Density-matrix bounds for H₃Te⁺ as the orbital space grows

The model geometry is C3v, with these bond lengths in Å: each Te–H 1.67. Angle: H1–Te–H2 91°. H(M) is the Coulomb Hamiltonian of 8 electrons in the 4 highest filled orbitals of restricted Hartree–Fock/def2-SVP (core potential on Te) and the first M − 4 of their MP2 natural virtual orbitals, with 9 inner orbitals (6 a′, 3 a″) kept full. This finite model is defined by its integrals in double precision, and its lower bounds say nothing about the continuum.

Orbitals (Cs labels; main atomic weights; outer means beyond the valence shells):
1 (a′): σ(Te–H); Te 5s 70%, H 1s 27%
2 (a′): σ(Te–H1); Te 5p 48%, H1 1s 32%
3 (a″): σ(Te–H2, Te–H3); H2/H3 1s 49%, Te 5p 48%
4 (a′): on Te; Te 5p 71%, H 1s 14%
5 (a′): σ*(Te–H1); Te 5p 48%, H1 1s 30%
6 (a″): σ*(Te–H2, Te–H3); Te 5p 48%, H2/H3 1s 45%
7 (a′): σ*(Te–H); H 1s 55%, Te 5p 24%
8 (a′), 9 (a′), 10 (a″): outer Te d
11 (a′), 12 (a″): outer

E(M) is its lowest singlet eigenvalue, in millihartree (mEh) from the Hartree–Fock determinant Φ, at −268.4246 hartree. How tight are the lower bounds at M = 6, 7, 8, 10 and 12, and does a bound for one space hold in the next?

Energy bounds are rounded outwards (lower ones down, upper ones up), and the tabulated MP2, CCSD and CCSD(T) energies towards E. The gaps and percentages that follow come from the printed numbers.

⟨H⟩ is linear in the one- and two-electron density matrices (the moments), so its minimum under conditions that every state obeys is a lower bound, here certified in interval arithmetic. The minimizing moments are called the optimum. With annihilators a, occupations n = a†a and their total N, ⟨B†B⟩ ≥ 0 for any linear combination B of monomials aa (D), a†a† (Q) or a†a (G). For aaa (T1) or a†aa (T2), the three-electron terms cancel in ⟨B†B + BB†⟩ ≥ 0. The moments are spin-invariant, and obey the sum rules ⟨X(N − 8)⟩ = ⟨XS_z⟩ = 0 for X = 1 or a†a.

The MP2 occupations of orbitals 5 to 12 are 0.024, 0.024, 0.014, 0.0095, 0.0083, 0.0083, 0.0045, 0.0045. Full CI gives the trial states Ψ, which are numerically exact.
M | determinants | totally symmetric singlet functions | distinct moments | E ≤
6 | C(6,4)² = 225 | 57 | 204 | −29.8125
7 | C(7,4)² = 1,225 | 260 | 365 | −54.8782
8 | C(8,4)² = 4,900 | 924 | 616 | −65.611
10 | C(10,4)² = 44,100 | 7,028 | 1,391 | −88.60
12 | C(12,4)² = 245,025 | 35,585 | 2,778 | −103.0

Lower bounds, each with its gap over the correlation energy −E(M) and its seconds (– was not run):
M | DQ | DQG | DQG+T1 | DQG+T1+T2
6 | −46.36 (56%, 0.04) | −31.229 (4.8%, 0.08) | −30.299 (1.6%, 0.1) | −29.8229 (0.035%, 0.7)
7 | −99.1 (81%, 0.08) | −60.52 (10%, 0.2) | −56.91 (3.7%, 0.3) | −54.9332 (0.10%, 1.5)
8 | −209.3 (219%, 0.2) | −80.64 (23%, 0.3) | −70.15 (6.9%, 0.7) | −65.832 (0.34%, 5.2)
10 | −451 (409%, 1.2) | −118.6 (34%, 1.8) | −99.87 (13%, 3.8) | –
12 | −590 (473%, 7.2) | −133.5 (30%, 12) | – | –

At M = 6 (moments are uncertified), the DQG optimum violates T1, for example on orbitals 2 [σ(Te–H1)], 3 [σ(Te–H2, Te–H3)], 4 [on Te], 5 [σ*(Te–H1)] and 6 [σ*(Te–H2, Te–H3)]. Take B₁ = a₄↑a₃↓a₃↑, B₂ = a₄↑a₂↓a₂↑, B₃ = a₆↓a₆↑a₄↑ and B₄ = a₅↓a₅↑a₄↑ (braces are anticommutators).
rounded mean of | Ψ | DQG
{B₁†, B₁} = n₃↑n₃↓n₄↑ + (1−n₃↑)(1−n₃↓)(1−n₄↑) = 1 − n₃↑ − n₃↓ − n₄↑ + n₃↑n₃↓ + n₃↑n₄↑ + n₃↓n₄↑ | 0.9785 | 0.9792
{B₂†, B₂} = n₂↑n₂↓n₄↑ + (1−n₂↑)(1−n₂↓)(1−n₄↑) | 0.9785 | 0.9792
{B₃†, B₃} = n₄↑n₆↑n₆↓ + (1−n₄↑)(1−n₆↑)(1−n₆↓) | 0.0120 | 0.0107
{B₄†, B₄} = n₄↑n₅↑n₅↓ + (1−n₄↑)(1−n₅↑)(1−n₅↓) | 0.0120 | 0.0107
{B₁†, B₂} = [n₄↑ + (1−n₄↑)]a†₃↑a†₃↓a₂↓a₂↑ = a†₃↑a†₃↓a₂↓a₂↑ | 0.0033 | 0.0020
{B₁†, B₃} = [n₄↑ + (1−n₄↑)]a†₃↑a†₃↓a₆↓a₆↑ = a†₃↑a†₃↓a₆↓a₆↑ | −0.0777 | −0.0856
{B₁†, B₄} = [n₄↑ + (1−n₄↑)]a†₃↑a†₃↓a₅↓a₅↑ = a†₃↑a†₃↓a₅↓a₅↑ | −0.0215 | −0.0120
{B₂†, B₃} = [n₄↑ + (1−n₄↑)]a†₂↑a†₂↓a₆↓a₆↑ = a†₂↑a†₂↓a₆↓a₆↑ | −0.0215 | −0.0120
{B₂†, B₄} = [n₄↑ + (1−n₄↑)]a†₂↑a†₂↓a₅↓a₅↑ = a†₂↑a†₂↓a₅↓a₅↑ | −0.0777 | −0.0856
{B₃†, B₄} = [n₄↑ + (1−n₄↑)]a†₆↑a†₆↓a₅↓a₅↑ = a†₆↑a†₆↓a₅↓a₅↑ | 0.0059 | 0.0065
For B = B₁ − B₂ + 11B₃ − 11B₄, the last column gives ⟨B†B + BB†⟩ = 0.9792 + 0.9792 + 121×0.0107 + 121×0.0107 − 2×0.0020 − 22×0.0856 + 22×0.0120 + 22×0.0120 − 22×0.0856 − 242×0.0065 = −0.2676, against 0.9538 in Ψ. Alone, this 4×4 block gives E ≥ −31.210, closing 1.3% of the gap.

At M = 6, the DQG optimum violates T2, for example on orbitals 2 [σ(Te–H1)], 3 [σ(Te–H2, Te–H3)] and 4 [on Te]. Take B₁ = a†₂↓a₄↑a₃↑, B₂ = a†₃↓a₄↑a₂↑ and B₃ = a†₄↓a₃↑a₂↑.
rounded mean of | Ψ | DQG
{B₁†, B₁} = (1−n₂↓)n₃↑n₄↑ + n₂↓(1−n₃↑)(1−n₄↑) = n₂↓ − n₂↓n₃↑ − n₂↓n₄↑ + n₃↑n₄↑ | 0.0067 | 0.0079
{B₂†, B₂} = n₂↑(1−n₃↓)n₄↑ + (1−n₂↑)n₃↓(1−n₄↑) | 0.0067 | 0.0079
{B₃†, B₃} = n₂↑n₃↑(1−n₄↓) + (1−n₂↑)(1−n₃↑)n₄↓ | 0.0073 | 0.0070
{B₁†, B₂} = −[n₄↑ + (1−n₄↑)]a†₃↑a†₃↓a₂↓a₂↑ = −a†₃↑a†₃↓a₂↓a₂↑ | −0.0033 | −0.0020
{B₁†, B₃} = [n₃↑ + (1−n₃↑)]a†₄↑a†₄↓a₂↓a₂↑ = a†₄↑a†₄↓a₂↓a₂↑ | 0.0059 | 0.0070
{B₂†, B₃} = −[n₂↑ + (1−n₂↑)]a†₄↑a†₄↓a₃↓a₃↑ = −a†₄↑a†₄↓a₃↓a₃↑ | −0.0059 | −0.0070
For B = B₁ − B₂ − 2B₃, the last column gives ⟨B†B + BB†⟩ = 0.0079 + 0.0079 + 4×0.0070 + 2×0.0020 − 4×0.0070 − 4×0.0070 = −0.0082, against 0.0020 in Ψ. Alone, this 3×3 block gives E ≥ −31.063, closing 12% of the gap.

At M = 7, the DQG optimum violates T1, for example on orbitals 1 [σ(Te–H)], 4 [on Te], 5 [σ*(Te–H1)] and 6 [σ*(Te–H2, Te–H3)]. Take B₁ = a₆↑a₅↑a₁↓ and B₂ = a₆↑a₅↑a₄↓.
rounded mean of | Ψ | DQG
{B₁†, B₁} = n₁↓n₅↑n₆↑ + (1−n₁↓)(1−n₅↑)(1−n₆↑) = 1 − n₁↓ − n₅↑ − n₆↑ + n₁↓n₅↑ + n₁↓n₆↑ + n₅↑n₆↑ | 0.0024 | 0.0049
{B₂†, B₂} = n₄↓n₅↑n₆↑ + (1−n₄↓)(1−n₅↑)(1−n₆↑) | 0.0035 | 0.0028
{B₁†, B₂} = [n₅↑n₆↑ − (1−n₅↑)(1−n₆↑)]a†₁↓a₄↓ = −(1 − n₅↑ − n₆↑)a†₁↓a₄↓ | −0.0023 | −0.0061
In the last column the cross term's size exceeds the Cauchy–Schwarz limit √(0.0049×0.0028) = 0.0037. For B = B₁ + B₂, ⟨B†B + BB†⟩ = 0.0049 + 0.0028 − 2×0.0061 = −0.0045, against 0.0013 in Ψ. Alone, this 2×2 block gives E ≥ −60.49, closing 0.5% of the gap.

At M = 7, the DQG optimum violates T2, for example on orbitals 5 [σ*(Te–H1)] and 7 [σ*(Te–H)]. Take B₁ = a†₅↓a₇↑a₅↑ and B₂ = a†₇↓a₇↑a₅↑.
rounded mean of | Ψ | DQG
{B₁†, B₁} = n₅↑(1−n₅↓)n₇↑ + (1−n₅↑)n₅↓(1−n₇↑) = n₅↓ − n₅↑n₅↓ + n₅↑n₇↑ − n₅↓n₇↑ | 0.0034 | 0.0051
{B₂†, B₂} = n₅↑n₇↑(1−n₇↓) + (1−n₅↑)(1−n₇↑)n₇↓ | 0.0043 | 0.0013
{B₁†, B₂} = −[n₅↑n₇↑ − (1−n₅↑)(1−n₇↑)]a†₇↓a₅↓ = (1 − n₅↑ − n₇↑)a†₇↓a₅↓ | −0.0034 | −0.0032
In the last column the cross term's size exceeds the Cauchy–Schwarz limit √(0.0051×0.0013) = 0.0026. For B = B₁ + 2B₂, ⟨B†B + BB†⟩ = 0.0051 + 4×0.0013 − 4×0.0032 = −0.0025, against 0.0070 in Ψ. Alone, this 2×2 block gains next to nothing.

The best bounds enclose the fall in E at each step. The last two columns name the first trial state that lies below the smaller space's lower bound.
step | at least | at most | undercuts DQG | undercuts DQ
6 → 7 | −29.8229 − (−54.8782) = 25.0553 | −29.8125 − (−54.9332) = 25.1207 | M = 7 | M = 7
7 → 8 | −54.9332 − (−65.611) = 10.6778 | −54.8782 − (−65.832) = 10.9538 | M = 8 | M = 12
8 → 10 | −65.832 − (−88.60) = 22.768 | −65.611 − (−99.87) = 34.259 | M = 10 | none here
10 → 12 | −99.87 − (−103.0) = 3.13 | −88.60 − (−133.5) = 44.9 | none here | none here
So a bound does not carry over: the best one for M = 6, 7, 8 or 10 is provably false in the next space.

Floating-point approximations, and the side of E(M) on which the bounds put them:
M | MP2 | CCSD | CCSD(T)
6 | −20.6 above | −29.785 above | −29.8069 above
7 | −35.3 above | −54.731 above | −54.839 above
8 | −45.2 above | −64.99 above | −65.442 above
10 | −66.4 above | −86.85 above | −88.21 above
12 | −78.4 above | −101.1 above | −102.6 above
With all 28 virtual orbitals, MP2 gives −114.2.